Lower bounds from spin-reflection positivity for an 11-site piece of the triangular lattice in the attractive Hubbard model

The sites, with one orbital each, lie on a triangular grid:

   1
 2   3   4       5   6
       7   8   9  10
            11

The 16 nearest-neighbour bonds are 1–2–3–4, 5–6, 7–8–9–10, 1–3, 3–7, 4–7, 4–8, 5–9, 5–10, 6–10, 8–11 and 9–11. The Hamiltonian is H = −t Σ hᵢⱼ + U Σ nᵢ↑nᵢ↓, where hᵢⱼ = Σσ (c†ᵢσ cⱼσ + h.c.) hops along a bond. Here t = 1 and U = −4, so energies are in units of t.

E(N) is the lowest energy of this finite lattice model with N electrons. We certify E(4) and its even neighbours.

Bounds are rounded outwards (lower ones down, upper ones up), unless marked ≈. Differences and percentages come from the printed numbers, and errors marked < are rounded up.

Every multiplet of 4 electrons has a state with two of each spin. Its amplitudes form a 55×55 matrix W, indexed by the up and down occupations a and b. H acts as L(W) = TW + WT + D∘W, where T is the one-body operator for two spinless fermions, ∘ multiplies entries and D(a, b) = −4a·b. So D is minus a Gram matrix.

Replacing a Hermitian W by |W| can't raise that term and changes no other, so some lowest state has W₀ ⪰ 0 (Lieb). If W ≻ 0 and L(W) ⪰ eW, then E(4) tr(W₀W) = tr(W₀L(W)) ≥ e tr(W₀W). This matrix form of Barta's bound needs only 55×55 factorizations for 3,025 amplitudes. The one-electron levels are −3.133, −2.607, −1.732, −0.877, 0.537, 1 (four times), 1.732 and 2.080. W = 1 has L(W) = 2T − 8, so the lowest two give e ≈ 2×(−5.740) − 8 = −19.480. The best determinant found gives −13.25146 and a converged Lanczos vector −14.23274. Errors below are measured from the latter, as shares of the correlation energy between the two, 0.98128.

The matrix exp(−βT) is a number-projected BCS state, and multiplying its entries by exp(−gD), a Gutzwiller factor, keeps it positive. With tr W² = 1 and δ = 10⁻⁷ added to the diagonal, the largest e and the Rayleigh quotient bracket E(4) (a dash is below −100):

β | g = 0 | g = 0.05 | g = 0.1 | g = 0.2 | g = 0.3
0.3 | [−15.5, −12.7] | [−15.9, −12.2] | [−16.3, −11.7] | [−17.0, −10.7] | [−17.6, −9.9]
0.5 | [−26, −13.56] | [−14.85, −13.47] | [−15.18, −13.1] | [−16.0, −12.1] | [−16.8, −11.0]
0.7 | [−65, −13.59] | [−21.2, −13.81] | [−14.69, −13.78] | [−15.4, −13.0] | [−16.2, −11.9]
1.5 | [–, −13.32] | [−38, −13.78] | [−20.2, −14.07] | [−15.6, −13.97] | [−15.6, −13.0]
3 | [–, −13.1] | [−46, −13.66] | [−46, −13.97] | [−58, −14.00] | [−67, −13.2]
10 | [–, −13.1] | [–, −13.60] | [–, −13.92] | [–, −13.96] | [–, −13.23]

The best lower bound here, at β = 0.7 and g = 0.1, errs by 47%, and the best upper bound, at β = 1.5 and g = 0.1, by 17%. The latter state's own lower bound is worse than that of W = 1. Lanczos vectors grown from W = 1 needn't be positive, so δ is tuned for their lower bounds.

steps | least eigenvalue of W | δ | E(4) ≥ | error | E(4) ≤ | error
4 | −0.02 | 0.1 | −15.10 | 88% | −13.671 | 57%
8 | −0.002 | 0.03 | −15.67 | 146% | −14.209 | 2.4%
12 | −0.001 | 0.003 | −14.41 | 18% | −14.2316 | 0.12%
16 | 10⁻⁴ | 0.001 | −14.40 | 17% | −14.23264 | 0.010%
24 | 3×10⁻⁵ | 3×10⁻⁵ | −14.2372 | 0.45% | −14.23274 | <0.002%

After 56 Lanczos steps, W's eigenvalues begin 0.893, 0.241, 0.198, 0.154 and 0.140. With δ = 10⁻⁷ it proves −14.23276 ≤ E(4) ≤ −14.23274, in 0.02 s. Other sectors go the same way.

N | size of W | free electrons | E(N) ≥ | E(N) ≤ | E(N) − E(N − 2)
2 | 11 | −6.266 | −7.3559 | −7.3558 | –
4 | 55 | −11.480 | −14.2328 | −14.2327 | [−6.8770, −6.8768]
6 | 165 | −14.944 | −20.0244 | −20.0243 | [−5.7917, −5.7915]
8 | 330 | −16.698 | −24.8256 | −24.8255 | [−4.8013, −4.8011]

So at N = 4 the next pair costs 1.0851 to 1.0855 more than the last, against 1.750 for free electrons.